Forces and potentials from energy bounds for ¹A₁, ³B₂ and ¹B₂ in He₃⁴⁺ beside a charge −1/2 (centred triangle, R = 1.25 bohr)

Two electrons move in the continuum around fixed point charges: He(2), He(3) and X form an equilateral triangle, at a distance R from He(1) at its centre, where R = 1.25. In atomic units Ĥ = h₁ + h₂ + 1/r₁₂, with h = −∇²/2 − 2/r_He(1) − 2/r_He(2) − 2/r_He(3) + (1/2)/r_X. Energies omit the Coulomb energy among the centres, −1/1.25 + 2·4/1.25 − 2·1/2.165 + 4/2.165 ≈ 6.524. The point group is C2v, with He(1) at (0, 0, 0.29), He(2) at (0, 1.08, −0.34), He(3) at (0, −1.08, −0.34) and X at (0, 0, 1.54). In each of the sectors ¹A₁ (totally symmetric), ³B₂ (transforming like y) and ¹B₂, the levels are E₀ ≤ E₁ ≤ …, with each multiplet counted once. What does an enclosure of E₀ prove about the exact state?

Bounds are rounded outwards (lower ones and ρ down, upper ones up), and the factor 2λ + 2c − s is rounded up. Relative widths come from the printed numbers.

Certified lower bounds on the levels of h include −5.121 (1a₁), −4.112 (1b₂), −3.338 (2a₁) and −1.769 (2b₂). Their sums bound the levels of Ĥ, as the repulsion is positive. Bazley's projection, 1/r₁₂ ≥ (Q r₁₂ Q)⁻¹ with Q spanned by the pairs of 41 orbitals, restores part of it:

sector | some low configurations without repulsion | Bazley's E₀ ≥ | Bazley's E₁ ≥
¹A₁ | (1a₁)² −10.242, 1a₁ 2a₁ −8.459, (1b₂)² −8.224 | −9.257 | −7.632
³B₂ | 1a₁ 1b₂ −9.233, 1b₂ 2a₁ −7.450, 1a₁ 2b₂ −6.890 | −8.607 | −6.861
¹B₂ | 1a₁ 1b₂ −9.233, 1b₂ 2a₁ −7.450, 1a₁ 2b₂ −6.890 | −8.255 | −6.558

A normalized ψ of K correlated Gaussians has λ = ⟨Ĥ⟩ and r = (Ĥ − λ)ψ. Even with half its kinetic energy, h is certified to stay above −7.4. So with T the electrons' kinetic energy and any s > 0, Ĥ + c ≥ (T + s)/2 for c = 14.8 + s/2. Given ρ ≤ E₁ and μ ≥ ⟨r|(Ĥ + c)⁻¹|r⟩, the weighted Temple inequality bounds λ − E₀ by ε = μ(ρ + c)/(ρ − λ). Where Bazley's bound on E₀ is closer, ε is the distance to that. The part χ of ψ orthogonal to the exact state lies above ρ and has ⟨χ|Ĥ − E₀|χ⟩ ≤ ε, so ‖χ‖² ≤ b = ε/(ρ − λ) and ⟨χ|T|χ⟩ ≤ τ = 2ε + (2λ + 2c − s)b. By hydrogen's inequality ⟨χ|1/r|χ⟩ ≤ ‖χ‖‖∇χ‖, its 1/r₁₂ is at most √(bτ), and its Σ1/r over both electrons twice that. For an operator A ≥ 0, √⟨A⟩ obeys the triangle inequality, so the exact mean lies between the two values (√⟨ψ|A|ψ⟩ ± √⟨χ|A|χ⟩)², once the larger is divided by 1 − b. Each step is rounded outwards, with μ covering the rounding of λ, and each ± has one more unit in its last digit for the rounding of the root before it.

¹A₁ has ρ = −7.632, s = 2 and c = 15.8. Some smaller bases give:

K | λ | μ | ε | b | τ | √(T in ψ) ± √τ | exact T
32 | −9.2049 | 0.00324 | 0.0169 | 0.0108 | 0.155 | 1.943 ± 0.395 | [2.3, 5.6]
64 | −9.20609 | 0.000344 | 0.00179 | 0.00114 | 0.0164 | 1.943 ± 0.130 | [3.2, 4.4]
128 | −9.206214 | 3.58×10⁻⁵ | 0.000186 | 0.000119 | 0.00171 | 1.9430 ± 0.0415 | [3.61, 3.94]

At K = 256 (89 s), λ = −9.2062250 and μ = 4.76×10⁻⁶. Rounding up, ε = 0.0000247, b = 0.0000247/1.5742250 = 1.57×10⁻⁵, τ = 2·0.0000247 + 11.19·1.57×10⁻⁵ = 0.000226 and √(bτ) = 5.96×10⁻⁵.

A | mean in ψ | its root ± √(bound in χ) | exact mean | relative width
T | 3.77534 | 1.9430 ± 0.0152 | [3.71, 3.84] | 3.4%
1/r₁₂ | 0.913271 | 0.95565 ± 0.00774 | [0.898, 0.929] | 3.4%
Σ1/r_He(1) | 3.02028 | 1.7379 ± 0.0111 | [2.981, 3.060] | 2.6%
Σ1/r_He(2) | 2.11379 | 1.4539 ± 0.0111 | [2.081, 2.147] | 3.1%
Σ1/r_X | 1.20177 | 1.0963 ± 0.0111 | [1.177, 1.227] | 4.2%

³B₂ has ρ = −6.861, s = 5 and c = 17.3. Some smaller bases give:

K | λ | μ | ε | b | τ | √(T in ψ) ± √τ | exact T
32 | −8.58902 | 0.00150 | 0.00907 | 0.00525 | 0.0834 | 2.150 ± 0.290 | [3.4, 6.0]
64 | −8.589631 | 0.000162 | 0.000979 | 0.000567 | 0.00901 | 2.1505 ± 0.0951 | [4.22, 5.05]
128 | −8.589690 | 2.02×10⁻⁵ | 0.000122 | 7.06×10⁻⁵ | 0.00113 | 2.1505 ± 0.0338 | [4.48, 4.78]

At K = 256 (87 s), λ = −8.5896976 and μ = 2.60×10⁻⁶. Rounding up, ε = 0.0000158, b = 0.0000158/1.7286976 = 9.14×10⁻⁶, τ = 2·0.0000158 + 12.43·9.14×10⁻⁶ = 0.000146 and √(bτ) = 3.66×10⁻⁵.

A | mean in ψ | its root ± √(bound in χ) | exact mean | relative width
T | 4.62456 | 2.1505 ± 0.0122 | [4.57, 4.68] | 2.4%
1/r₁₂ | 0.609941 | 0.78099 ± 0.00606 | [0.600, 0.620] | 3.3%
Σ1/r_He(1) | 2.390261 | 1.54605 ± 0.00857 | [2.363, 2.417] | 2.3%
Σ1/r_He(2) | 2.396572 | 1.54809 ± 0.00857 | [2.370, 2.424] | 2.3%
Σ1/r_X | 1.085229 | 1.04174 ± 0.00857 | [1.067, 1.104] | 3.4%

¹B₂ has ρ = −6.558, s = 5 and c = 17.3. Some smaller bases give:

K | λ | μ | ε | b | τ | √(T in ψ) ± √τ | exact T
32 | −8.1985 | 0.00252 | 0.0166 | 0.0102 | 0.168 | 2.141 ± 0.411 | [2.9, 6.6]
64 | −8.19954 | 0.000293 | 0.00192 | 0.00117 | 0.0193 | 2.141 ± 0.140 | [4.0, 5.3]
128 | −8.199653 | 3.71×10⁻⁵ | 0.000243 | 0.000149 | 0.00246 | 2.1413 ± 0.0497 | [4.37, 4.81]

At K = 256 (78 s), λ = −8.1996665 and μ = 4.82×10⁻⁶. Rounding up, ε = 0.0000316, b = 0.0000316/1.6416665 = 1.93×10⁻⁵, τ = 2·0.0000316 + 13.21·1.93×10⁻⁵ = 0.000319 and √(bτ) = 7.85×10⁻⁵.

A | mean in ψ | its root ± √(bound in χ) | exact mean | relative width
T | 4.58516 | 2.1413 ± 0.0180 | [4.50, 4.67] | 3.7%
1/r₁₂ | 0.927812 | 0.96323 ± 0.00888 | [0.910, 0.946] | 3.9%
Σ1/r_He(1) | 2.68030 | 1.6372 ± 0.0127 | [2.639, 2.723] | 3.1%
Σ1/r_He(2) | 2.23017 | 1.4934 ± 0.0127 | [2.192, 2.269] | 3.5%
Σ1/r_X | 1.13728 | 1.0664 ± 0.0127 | [1.110, 1.165] | 4.8%

The total energy E is E₀ ∈ [λ − ε, λ] plus the centres' own [6.5237, 6.5238]. The virial theorem gives the force on a uniform stretch, −R dE/dR = E + ⟨T⟩:

state | E | E + ⟨T⟩ | dE/dR | the frame tends to
¹A₁ | [−2.6826, −2.6824] | [1.0274, 1.1576] | [−0.93, −0.82] | expand
³B₂ | [−2.0661, −2.0658] | [2.5039, 2.6142] | [−2.092, −2.003] | expand
¹B₂ | [−1.6760, −1.6758] | [2.8240, 2.9942] | [−2.40, −2.25] | expand

The exact means are ordered (with overlapping ones in braces) as follows.
T: ¹A₁ < {¹B₂, ³B₂}
1/r₁₂: ³B₂ < {¹A₁, ¹B₂}
Σ1/r_He(1): ³B₂ < ¹B₂ < ¹A₁
Σ1/r_He(2): ¹A₁ < ¹B₂ < ³B₂
Σ1/r_X: ³B₂ < ¹B₂ < ¹A₁